A particle in a polyiamond of 29 triangles

·· ·· ·· ▼A ▲B ·· ·· ··
▼C ▲D ▼E ▲F ▼G ▲H ▼I ··
▲J ▼K ▲L ▼M ▲N ▼O ▲P ··
▼Q ▲R ▼S ▲T ▼U ▲V ▼W ▲X
·· ▼Y ▲Z ▼a ▲b ▼c ·· ··

These equilateral triangles of side 1 are joined along their common edges. Bound the lowest eigenvalue λ₁ of the continuum −∇² with hard walls. Which corners limit the accuracy?

Bounds are rounded outwards (lower ones down, upper ones up), and the tabulated levels μ are rounded down. Gaps come from the printed bounds.

The area is 29√3/4, so Faber–Krahn gives λ₁ ≥ 1.446. Along the three lattice directions, chord lengths ℓ are at most (4, 4, 4) in F, G, H, L, M, N, O, S, T and U; (4, 4, 3) in D, E, K, P, R, V, W and a; (4, 3, 3) in J, Q, Y, Z, b and c. Each chord costs at least π²/ℓ², |∇ψ|² is 2/3 of the three squared derivatives' sum, and no triangle, listed or not, has a smaller Σ1/ℓ² than the first, so λ₁ ≥ (2π²/3)(1/16 + 1/16 + 1/16) ≥ 1.233.

Crouzeix–Raviart functions are linear on each triangle and match only at edge midpoints. Their lowest level μ obeys μu = 16u − 4s, where s sums u over the other edges of an edge's two triangles. By Collatz–Wielandt, the largest s/u for any positive u on the 35 inner edges bounds μ from below:

edge | u | s | s/u ≤
AB | 9 | 30 | 3.334
BG | 30 | 9 + 53 + 45 = 107 | 3.567
CD | 20 | 29 + 42 = 71 | 3.550
DE | 29 | 20 + 42 + 43 = 105 | 3.621
DK | 42 | 20 + 29 + 35 + 67 = 151 | 3.596
EF | 43 | 29 + 53 + 74 = 156 | 3.628
FG | 53 | 30 + 43 + 74 + 45 = 192 | 3.623
FM | 74 | 43 + 53 + 85 + 88 = 269 | 3.636
GH | 45 | 30 + 53 + 27 + 52 = 162 | 3.600
HI | 27 | 45 + 52 = 97 | 3.593
HO | 52 | 45 + 27 + 74 + 43 = 189 | 3.635
JK | 35 | 42 + 18 + 67 = 127 | 3.629
JQ | 18 | 35 + 30 = 65 | 3.612
KL | 67 | 42 + 35 + 85 + 79 = 241 | 3.598
LM | 85 | 74 + 67 + 79 + 88 = 308 | 3.624
LS | 79 | 67 + 85 + 59 + 76 = 287 | 3.633
MN | 88 | 74 + 85 + 74 + 85 = 318 | 3.614
NO | 74 | 52 + 88 + 85 + 43 = 268 | 3.622
NU | 85 | 88 + 74 + 79 + 67 = 308 | 3.624
OP | 43 | 52 + 74 + 29 = 155 | 3.605
PW | 29 | 43 + 42 + 20 = 105 | 3.621
QR | 30 | 18 + 59 + 29 = 106 | 3.534
RS | 59 | 79 + 30 + 29 + 76 = 214 | 3.628
RY | 29 | 30 + 59 + 16 = 105 | 3.621
ST | 76 | 79 + 59 + 79 + 59 = 276 | 3.632
TU | 79 | 85 + 76 + 59 + 67 = 287 | 3.633
Ta | 59 | 76 + 79 + 29 + 30 = 214 | 3.628
UV | 67 | 85 + 79 + 42 + 35 = 241 | 3.598
VW | 42 | 29 + 67 + 35 + 20 = 151 | 3.596
Vc | 35 | 67 + 42 + 18 = 127 | 3.629
WX | 20 | 29 + 42 = 71 | 3.550
YZ | 16 | 29 + 29 = 58 | 3.625
Za | 29 | 59 + 16 + 30 = 105 | 3.621
ab | 30 | 59 + 29 + 18 = 106 | 3.534
bc | 18 | 35 + 30 = 65 | 3.612

So μ ≥ 16 − 4×269/74 = 54/37, from FM. Liu's bound 1/λ₁ ≤ 1/μ + (0.1893h)² allows for what such functions miss on triangles of side h. With h = 1 it gives λ₁ ≥ 1.386. From above, take a continuous piecewise linear ψ with these values on the lattice with h = 1/2, where dots lie on the wall:

             ·   ·   ·
               ·   1   ·
 ·   ·   ·   ·   ·   3   ·   ·   ·
   ·   3   6   8   8   7   3   ·
     ·   8  13  15  13   8   ·
   ·   7  14  18  18  15   8   ·
 ·   5  12  18  20  18  13   6   ·
   ·   7  14  18  18  14   8   3   ·
     ·   7  12  14  12   7   ·   ·   ·
       ·   5   7   7   5   ·
         ·   ·   ·   ·   ·

With Σψ² = 5428 and Σψψ′ = 14578 over neighbouring pairs, λ₁ ≤ 32(16284 − 14578)/(16284 + 14578) ≤ 1.769. On finer meshes, the same two methods give:

h | edges | μ | lower | upper | gap/upper | time
1/2 | 157 | 1.626 | 1.602 | 1.762 | 9.1% | 8 ms
1/4 | 662 | 1.660 | 1.653 | 1.705 | 3.0% | 20 ms
1/8 | 2716 | 1.672 | 1.670 | 1.688 | 1.1% | 40 ms
1/16 | 11000 | 1.6762 | 1.6758 | 1.6818 | 0.36% | 0.4 s (also bounding λ₂ to λ₅)

The finest mesh also proves λ₂ ≥ ρ = 4.17. For a normalized trial state u of energy Λ < ρ and a field σ with div σ = −Λu, let η² = ∫|σ − ∇u|². Lehmann–Goerisch gives 1/λ₁ ≤ 1/Λ + ρη²/(Λ²(ρ − Λ)).

degree | triangles | η² | lower | upper Λ | gap/upper | time
2 | 116 | 0.0097 | 1.669 | 1.686 | 1.0% | 10 ms
4 | 116 | 0.0021 | 1.6766 | 1.6802 | 0.21% | 10 ms
2 | 216, graded | 0.0016 | 1.6775 | 1.68024 | 0.16% | 10 ms
4 | 316, graded | 1.05×10⁻⁵ | 1.678780 | 1.678798 | 0.0011% | 30 ms

At a corner of angle θ, ψ grows as r to the power 180°/θ. With degree 4 and no grading, the small triangles that touch singular corners hold these shares of η²:

corner shared by | angle | exponent | share
ABEFG | 300° | 3/5 | 57.2%
HIOP | 240° | 3/4 | 13.4%
CDJK | 240° | 3/4 | 11.0%
VWXc | 240° | 3/4 | 10.9%
BGHI | 240° | 3/4 | 7.0%
bc | 120° | 3/2 | 0.1%
JQ | 120° | 3/2 | 0.1%
YZ | 120° | 3/2 | 0.1%
AB | 120° | 3/2 | <0.1%

The rest of the mesh holds 0.2%.